A few dressed operators in place of all of T1 and T2: 10 electrons in 8 orbitals of thioketene with its C1–C2–S angle at 120°

Thioketene (C₂H₂S, SMILES C=C=S, with its heavy atoms numbered from the left), with its C1–C2–S angle set to 120°. It lies in the xy plane. Bond lengths in Å: C1–C2 1.29; C2–S 1.56. We keep 10 electrons in 8 atom-centred combinations of RHF/6-31G orbitals, and freeze the other 20. They are 1 = sp(C1→C2), 2 = sp(C2→C1), 3 = s(S), 4 = sp(C2), 5 = p(S), 6 = pz(C1), 7 = pz(C2), 8 = pz(S).

H = Σ h_pq E_pq + ½ Σ (pq|rs)(E_pq E_rs − δ_qr E_ps), where E_pq = a_p†a_q + b_p†b_q, and a and b annihilate up and down electrons. Our bounds are for this finite model, defined by these rounded integrals, with h_pq = h_qp, (pq|rs) = (qp|rs) = (rs|pq) and all others zero. Repulsion integrals under 5 were replaced by their mean field. All energies are in millihartree.
h11 = −3412, h22 = −3874, h33 = −3653, h44 = −3582, h55 = −3390, h66 = −2984, h77 = −3671, h88 = −3357, h12 = −690, h13 = 11, h14 = 126, h15 = 6, h23 = 42, h24 = 80, h25 = −33, h34 = 34, h35 = −72, h45 = 77, h67 = −127, h68 = −1, h78 = −112
(11|11) = 830, (11|22) = 556, (11|33) = 195, (11|44) = 389, (11|55) = 231, (11|66) = 617, (11|77) = 416, (11|88) = 216, (22|22) = 856, (22|33) = 235, (22|44) = 608, (22|55) = 274, (22|66) = 410, (22|77) = 648, (22|88) = 262, (33|33) = 567, (33|44) = 246, (33|55) = 465, (33|66) = 176, (33|77) = 252, (33|88) = 472, (44|44) = 652, (44|55) = 283, (44|66) = 309, (44|77) = 568, (44|88) = 271, (55|55) = 485, (55|66) = 207, (55|77) = 286, (55|88) = 429, (66|66) = 610, (66|77) = 337, (66|88) = 195, (77|77) = 646, (77|88) = 285, (88|88) = 485
(12|12) = 15, (14|14) = 11, (16|16) = 73, (24|24) = 65, (27|27) = 90, (35|35) = 87, (38|38) = 92, (45|45) = 5, (47|47) = 42, (58|58) = 28, (67|67) = 5
(11|12) = 18, (11|13) = −14, (11|14) = −52, (11|24) = −26, (11|25) = −11, (11|35) = 12, (11|45) = 8, (11|68) = 7, (22|12) = 25, (22|13) = −10, (22|14) = −13, (22|23) = 7, (22|24) = −15, (22|25) = −17, (22|35) = 6, (22|45) = 20, (22|67) = −6, (22|78) = −11, (33|13) = 5, (33|14) = 6, (33|15) = 5, (33|24) = −16, (33|35) = −9, (33|45) = 6, (33|78) = −5, (44|13) = −8, (44|14) = 20, (44|24) = 16, (44|34) = −6, (44|45) = 13, (44|67) = −14, (55|14) = 5, (55|15) = 5, (55|24) = −23, (55|35) = 20, (66|13) = −10, (66|14) = −33, (66|24) = −12, (66|25) = −6, (66|35) = 12, (66|67) = −9, (66|68) = 6, (77|12) = 6, (77|13) = −8, (77|14) = 7, (77|24) = −8, (77|25) = −7, (77|45) = 10, (77|67) = −12, (88|14) = 5, (88|24) = −19, (88|34) = −6, (88|35) = 6
(12|14) = −5, (12|67) = 6, (16|17) = 7, (16|27) = 25, (16|46) = −6, (17|27) = 7, (23|24) = 5, (24|25) = 7, (25|35) = −5, (26|27) = 7, (27|28) = −7, (27|38) = 7, (27|46) = −5, (27|47) = 21, (27|57) = −5, (34|35) = 6, (37|38) = −6, (38|48) = −6, (38|58) = 7

Can we bound the energy E of the lowest singlet to within 4 with a few well-chosen sums of cubic operators? The variational 2-RDM (two-electron reduced density matrix) lower bound, or bootstrap, is a semidefinite program. Its unknowns are the one- and two-body moments (expectation values), and it minimizes ⟨H⟩ under conditions that the true state meets. The moments that it finds, the minimizer, need not be those of any state. They can be taken real, and averaged over spin rotations and the changes of orbitals' signs that leave H unchanged. We start with the sum rules ⟨N⟩ = 10, ⟨E_pq N⟩ = 10⟨E_pq⟩ and ⟨S²⟩ = 0, and with ⟨O†O⟩ ≥ 0 for every O that removes two electrons (the P condition), adds two (Q) or moves one (G). The three-index conditions T1 and T2 are large, so we impose them only on a few chosen operators, such as eigenvectors of their matrices at the current minimizer. Each can give a separate inequality, or a row of a small matrix, which covers their combinations too. At each step we try further conditions, shortlist them by their results, and from that list keep the cheapest that meets the target, or else the cheapest that gains at least nine tenths as much as the best.

For orbital 1, say, α1 = a1†a1, β1 = b1†b1, α1′ = 1 − α1, n1 = E11, m1 = 2 − n1, q1 = n1 − 1, and S1 is its spin. A configuration lists the number of electrons in each orbital. The upper bound comes from a truncated configuration-interaction (CI) trial state, here multireference CISD (up to two electrons moved from 11211112, 02211112 or 20211112), at −21449.38. Its main configurations, with their weights rounded down, are 11211112 24.6%, 02211112 10.3%, 20211112 9.3%, 11211202 6.3%, 11202112 4.8%, 11211022 4.7%. We build several such states with the help of full CI, which is affordable here, and pick one with a small error. Full CI also guides the search, by showing how much is left to gain. Numbers are computed in floating point unless they are called proved. Proved bounds are rounded outwards. Unproved energies and gains can be off by 1 in their last digit, as we round them so that they add up. Working uses the printed numbers, an expectation value given without working uses the unrounded moments, and a 0 may be a small number rounded.

Step 1. P, Q and G give −21461.47, which leaves a gap of 12.09. We show a few of the moments, rounded, in units of 10⁻⁴. We mostly pick ones that differ a lot from the trial state's, or that a test below depends on.
moment | meaning | trial state | minimizer
S1·S2 | spin correlation of sp(C1→C2) and sp(C2→C1) | −4045 | −4124
S4·S6 | spin correlation of sp(C2) and pz(C1) | −414 | −770
S4·S7 | spin correlation of sp(C2) and pz(C2) | 385 | 674
S5·S7 | spin correlation of p(S) and pz(C2) | −440 | −748
E78 | an electron from pz(S) to pz(C2) | 3253 | 3485
E42² | a pair from sp(C2→C1) to sp(C2) | −56 | −230
E54q2 | an electron from sp(C2) to p(S), times excess electrons in sp(C2→C1) | −370 | −447
Against the trial state, the minimizer changes the terms of H that move no electrons by −12.2. Among the others, it saves most on moving an electron from pz(S) to pz(C2) (−5.8).

Erdahl's T1 condition is ⟨O†O + OO†⟩ ≥ 0 for any sum O of products of three annihilators. The three-body terms cancel. T2 is like T1, but for products of a creator followed by two annihilators.
We count one eigenvector for each spin multiplet, and mark the quartets with a star. T1's lowest eigenvalues are −71, −71, −59, −55, −46, −42, −41, −32, −28, −26, −26, −22, −21, −20. T2's lowest eigenvalues are −132, −118, −111, −92, −90, −85, −84, −76*, −76, −72, −71, −67, −66, −64. The lowest eigenvector of T2 begins 0.42 a7†b7a4 − 0.36 a4†b4a4 − 0.24 a7†a7b4 − 0.19 a6†b7a5 − 0.19 a7†b6a4. These terms carry 44% of its weight, and on their own give ⟨O†O + OO†⟩ = 587, so the small terms are what makes it negative.

To find the numbered tests, we scan thousands of simple three-index inequalities at the minimizer, and pick a few that it breaks, favouring short ones with a large estimated gain.

(1) This tests the amplitude for moving an electron from sp(C2) to p(S) with the T1 operators u = a1a2b4, v = a1a2b5 and w = a1b2a4, writing (u,v) for ⟨u†v + vu†⟩.
(u,u) = ⟨α1α2β4 + α1′α2′β4′⟩ = ⟨1 − α1 − α2 − β4 + α1α2 + α1β4 + α2β4⟩ = 10000 − 4799 − 5217 − 4651 + 40 + 2326 + 2314 = 13
(v,v) = ⟨α1α2β5 + α1′α2′β5′⟩ = ⟨1 − α1 − α2 − β5 + α1α2 + α1β5 + α2β5⟩ = 10000 − 4799 − 5217 − 5454 + 40 + 2520 + 2944 = 34
(w,w) = ⟨α1β2α4 + α1′β2′α4′⟩ = ⟨1 − α1 − β2 − α4 + α1β2 + α1α4 + β2α4⟩ = 10000 − 4799 − 5217 − 4651 + 2789 + 2194 + 2314 = 2630
(u,v) = ⟨−b5†b4 + b5†b4α1 + b5†b4α2⟩ = −(−4195) + (−2022) + (−2209) = −36
(u,w) = ⟨−a2†b4†b2a4⟩ = 134
(v,w) = ⟨−a2†b5†b2a4⟩ = −1
For O = 15u + 10v − w, (O,O) = 225(13) + 100(34) + 2630 + 300(−36) − 30(134) − 20(−1) = −5845, which is impossible. The trial state gives 7695.

T2′ extends T2 by letting each of its two squares add its own single annihilators, on any of the same orbitals, to O. Three sets in braces give the orbitals for each of O's three factors. Eigenvectors halfway to the trial state are taken at the mean of its moments and the minimizer's.
A condition's cost is its number of Lagrange multipliers: one for an equation or inequality, and r(r + 1)/2 for each spin block with r rows, which makes 6304 for P, Q and G. Its gain is the rise in the bound when we add it and solve again.
To search for good orbitals for a type of condition, we estimate the gains of many choices, solve with up to three of the most promising, and list the best. Other candidates may just take the orbitals of a numbered test. In all we solve with 12 conditions, and list 11.
condition | cost | gain
lowest T1 eigenvector | 1 | 0.41
(1) with any coefficients | 6 | 0.11
12 lowest T1 eigenvectors as separate inequalities | 12 | 1.26
12 lowest T2 eigenvectors as separate inequalities | 12 | 1.33
24 lowest T2 eigenvectors as separate inequalities | 24 | 1.69
12 lowest T1 eigenvectors halfway to the trial state as one matrix | 58 | 2.15
12 lowest T2 eigenvectors halfway to the trial state as one matrix | 58 | 2.50
12 lowest T2 eigenvectors as one matrix | 67 | 1.66
12 lowest T1 eigenvectors as one matrix | 78 | 1.85
T2′ on the commutators [H, a_p] | 300 | 0.00
T2 on {2,4,5}†{6,7,8}{6,7,8} | 423 | 0.45
We keep the 12 lowest T2 eigenvectors halfway to the trial state as one matrix, and the gap falls to 9.59.

Step 2.
moment | meaning | trial state | minimizer
q5 | excess electrons in p(S) | 722 | 1104
S5·S6 | spin correlation of p(S) and pz(C1) | 373 | 274
S7·S8 | spin correlation of pz(C2) and pz(S) | −342 | −551
E78 | an electron from pz(S) to pz(C2) | 3253 | 3593
E76q5 | an electron from pz(C1) to pz(C2), times excess electrons in p(S) | 483 | 672

T1's lowest eigenvalues are −52, −44, −36, −35, −33, −32, −24, −20, −18*, −17, −17, −16, −13, −12*. T2's lowest eigenvalues are −71, −56*, −54, −52, −51, −50, −47, −45, −44, −44, −42, −41, −40, −39. The lowest eigenvector of T2 begins 0.43 a5†b4a4 + 0.39 b4†b5b4 + 0.34 a4†b5a4 − 0.23 a4†b4a4 + 0.22 a4†b5a5. These terms carry 55% of its weight, and on their own give ⟨O†O + OO†⟩ = 986.

(2) This tests the amplitude for moving an electron from pz(C1) to pz(C2) with the T2 operators u = b6†a4a5, v = b7†a4a5 and w = b6†a2a5.
(u,u) = ⟨α4α5β6′ + α4′α5′β6⟩ = ⟨β6 + α4α5 − α4β6 − α5β6⟩ = 23
(v,v) = ⟨α4α5β7′ + α4′α5′β7⟩ = ⟨β7 + α4α5 − α4β7 − α5β7⟩ = 101
(w,w) = ⟨α2α5β6′ + α2′α5′β6⟩ = ⟨β6 + α2α5 − α2β6 − α5β6⟩ = 2299
(u,v) = ⟨b7†b6 − b7†b6α4 − b7†b6α5⟩ = −55
(u,w) = ⟨a4†a2α5 − a4†a2β6⟩ = −126
(v,w) = ⟨−a2†b7†b6a4⟩ = −84
For O = 12u + 6v + w, (O,O) = 144(23) + 36(101) + 2299 + 144(−55) + 24(−126) + 12(−84) = −2705, which is impossible. The trial state gives 2774. Mixing in 2705/5479 ≈ 49% of the trial state would repair it, so alone it can close at most that much of the gap.

We solve with 11 conditions, and list 10.
condition | cost | gain
lowest T1 eigenvector | 1 | 0.13
(2) alone | 1 | 0.03
12 lowest T1 eigenvectors as separate inequalities | 12 | 0.86
12 lowest T2 eigenvectors as separate inequalities | 12 | 1.21
24 lowest T1 eigenvectors as separate inequalities | 24 | 1.02
12 lowest T2 eigenvectors halfway to the trial state as one matrix | 58 | 2.20
12 lowest T1 eigenvectors as one matrix | 67 | 1.25
12 lowest T2 eigenvectors as one matrix | 67 | 1.54
12 lowest T2 eigenvectors in one matrix with those kept | 237 | 1.93
T1 on {1,2}{1,2,4}{1,3,5} | 259 | 0.36
We keep the 12 lowest T2 eigenvectors halfway to the trial state as one matrix, and the gap falls to 7.39.

Step 3.
moment | meaning | trial state | minimizer
m8 | holes in pz(S) | 1214 | 1533
q5 | excess electrons in p(S) | 722 | 999
S7·S8 | spin correlation of pz(C2) and pz(S) | −342 | −469
E78 | an electron from pz(S) to pz(C2) | 3253 | 3517
E72² | a pair from sp(C2→C1) to pz(C2) | −81 | −213

T1's lowest eigenvalues are −29, −28, −21, −18, −15, −14*, −14, −14, −13, −12*, −12, −9.2, −9.0, −7.9. T2's lowest eigenvalues are −38, −38, −34, −33, −33, −33, −31, −29*, −28, −28, −27, −27, −27, −26*.

We solve with 11 conditions, and list 10.
condition | cost | gain
lowest T2 eigenvector | 1 | 0.26
12 lowest T1 eigenvectors as separate inequalities | 12 | 0.44
12 lowest T2 eigenvectors as separate inequalities | 12 | 0.49
23 lowest T1 eigenvectors as separate inequalities | 23 | 0.47
12 lowest T1 eigenvectors as one matrix | 58 | 0.63
12 lowest T1 eigenvectors halfway to the trial state as one matrix | 58 | 0.83
12 lowest T2 eigenvectors as one matrix | 67 | 0.66
T1 on {1,2}{1,2,4}{1,3,5} | 259 | 0.08
T2′ on the commutators [H, a_p] | 300 | 0.00
12 lowest T2 eigenvectors in one matrix with those kept | 511 | 1.14
We keep the 12 lowest T2 eigenvectors in one matrix with those kept, and the gap falls to 6.25.

Step 4.
moment | meaning | trial state | minimizer
m8 | holes in pz(S) | 1214 | 1472
q5 | excess electrons in p(S) | 722 | 910
S4·S8 | spin correlation of sp(C2) and pz(S) | −19 | −77
E23 | an electron from s(S) to sp(C2→C1) | −443 | −554
E78 | an electron from pz(S) to pz(C2) | 3253 | 3471
Against the trial state, the minimizer changes the terms of H that move no electrons by −0.1. Among the others, it saves most on moving an electron from pz(S) to pz(C2) (−5.4).

T1's lowest eigenvalues are −14, −12, −11, −11, −10, −9.8, −8.3, −6.8*, −6.7*, −6.6, −6.2, −4.4, −3.7*, −3.7. T2's lowest eigenvalues are −21, −19, −19, −18, −18, −17, −17, −16, −16*, −15, −15, −15, −14, −14*. The lowest eigenvector of T2 begins 0.35 a5†b4a4 + 0.26 b2†b8b7 − 0.22 a4†b4a4 + 0.18 a2†b8a7 − 0.18 a7†a7b2. These terms carry 30% of its weight, and on their own give ⟨O†O + OO†⟩ = 1312.

condition | cost | gain
lowest T1 eigenvector | 1 | 0.10
lowest T2 eigenvector | 1 | 0.10
12 lowest T1 eigenvectors as separate inequalities | 12 | 0.33
12 lowest T2 eigenvectors as separate inequalities | 12 | 0.33
20 lowest T1 eigenvectors as separate inequalities | 20 | 0.33
12 lowest T1 eigenvectors as one matrix | 58 | 0.42
12 lowest T2 eigenvectors as one matrix | 67 | 0.40
12 lowest T2 eigenvectors in one matrix with those kept | 924 | 0.62
We keep the 12 lowest T2 eigenvectors in one matrix with those kept, and the gap falls to 5.63.

Step 5.
moment | meaning | trial state | minimizer
m8 | holes in pz(S) | 1214 | 1376
S4·S8 | spin correlation of sp(C2) and pz(S) | −19 | −45
S7·S8 | spin correlation of pz(C2) and pz(S) | −342 | −405
E23 | an electron from s(S) to sp(C2→C1) | −443 | −554
E78 | an electron from pz(S) to pz(C2) | 3253 | 3412

T1's lowest eigenvalues are −8.0, −6.8, −6.1, −6.1, −5.6, −4.2, −3.9, −3.8, −3.8*, −2.8*, −1.8, −1.8, −1.7*, −1.1*. T2's lowest eigenvalues are −12, −11, −11, −10, −9.6, −9.6, −9.4, −9.3*, −8.9, −8.8, −8.5, −8.2, −8.0, −7.8. The lowest eigenvector of T2 begins 0.32 b4†b5b4 + 0.23 a4†b5a4 + 0.22 b1†b2b1 − 0.20 a5†b4a4 + 0.18 b2†b5b4. These terms carry 28% of its weight, and on their own give ⟨O†O + OO†⟩ = 1486.

condition | cost | gain
lowest T1 eigenvector | 1 | 0.04
12 lowest T1 eigenvectors as separate inequalities | 12 | 0.14
12 lowest T2 eigenvectors as separate inequalities | 12 | 0.28
12 lowest T1 eigenvectors as one matrix | 58 | 0.21
12 lowest T2 eigenvectors halfway to the trial state as one matrix | 58 | 0.38
12 lowest T2 eigenvectors as one matrix | 67 | 0.33
16 lowest T1 eigenvectors as one matrix | 88 | 0.23
12 lowest T2 eigenvectors in one matrix with those kept | 1459 | 0.52
We keep the 12 lowest T2 eigenvectors in one matrix with those kept, and the gap falls to 5.11.

Step 6.
moment | meaning | trial state | minimizer
m8 | holes in pz(S) | 1214 | 1357
q5 | excess electrons in p(S) | 722 | 822
S7·S8 | spin correlation of pz(C2) and pz(S) | −342 | −396
E23 | an electron from s(S) to sp(C2→C1) | −443 | −547
E78 | an electron from pz(S) to pz(C2) | 3253 | 3403

T1's lowest eigenvalues are −6.3, −6.1, −5.1, −4.4, −3.2, −2.3, −2.1, −2.1, −1.0*, −0.6, −0.1. T2's lowest eigenvalues are −7.8*, −7.7, −7.5, −7.2, −6.9, −6.3, −6.2, −6.1, −6.0, −5.7, −5.5, −5.4, −5.1, −5.1.

condition | cost | gain
2 lowest T1 eigenvectors halfway to the trial state as one matrix | 3 | 0.04
11 lowest T1 eigenvectors as separate inequalities | 11 | 0.10
12 lowest T2 eigenvectors as separate inequalities | 12 | 0.12
11 lowest T1 eigenvectors as one matrix | 56 | 0.14
12 lowest T2 eigenvectors as one matrix | 67 | 0.15
24 lowest T2 eigenvectors as one matrix | 220 | 0.23
12 lowest T2 eigenvectors in one matrix with those kept | 2116 | 0.33
We keep the 12 lowest T2 eigenvectors in one matrix with those kept, and the gap falls to 4.78.

We stop here, at our limit of six steps.

These six additions cost 5126, and fall short of the target. Leaving out each addition in turn would lose 0.00, 0.00, 0.00, 0.00, 0.00 and 0.33. For comparison, P, Q and G would leave 6.74 with all of T1 at a cost of 15792, or 3.03 with all of T2′ at a cost of 164856.

For the conditions that we kept, the Lagrange multipliers write H as a constant plus terms with nonnegative expectation values (a sum-of-squares certificate, too long to print). Rounding them and the trial state, checking in exact arithmetic and rounding the result outwards proves −21454.17 ≤ E ≤ −21449.38.
Evaluating the certificate in the trial state shows where the remaining gap is, rounded so as to add up: 0.09 in P, 0.95 in Q, 1.21 in G, 0.19 in step 5's addition and 2.34 in step 6's addition. The other conditions have under 0.01 each. Full CI gives −21451.98, so 2.60 of the gap is the trial state's own error.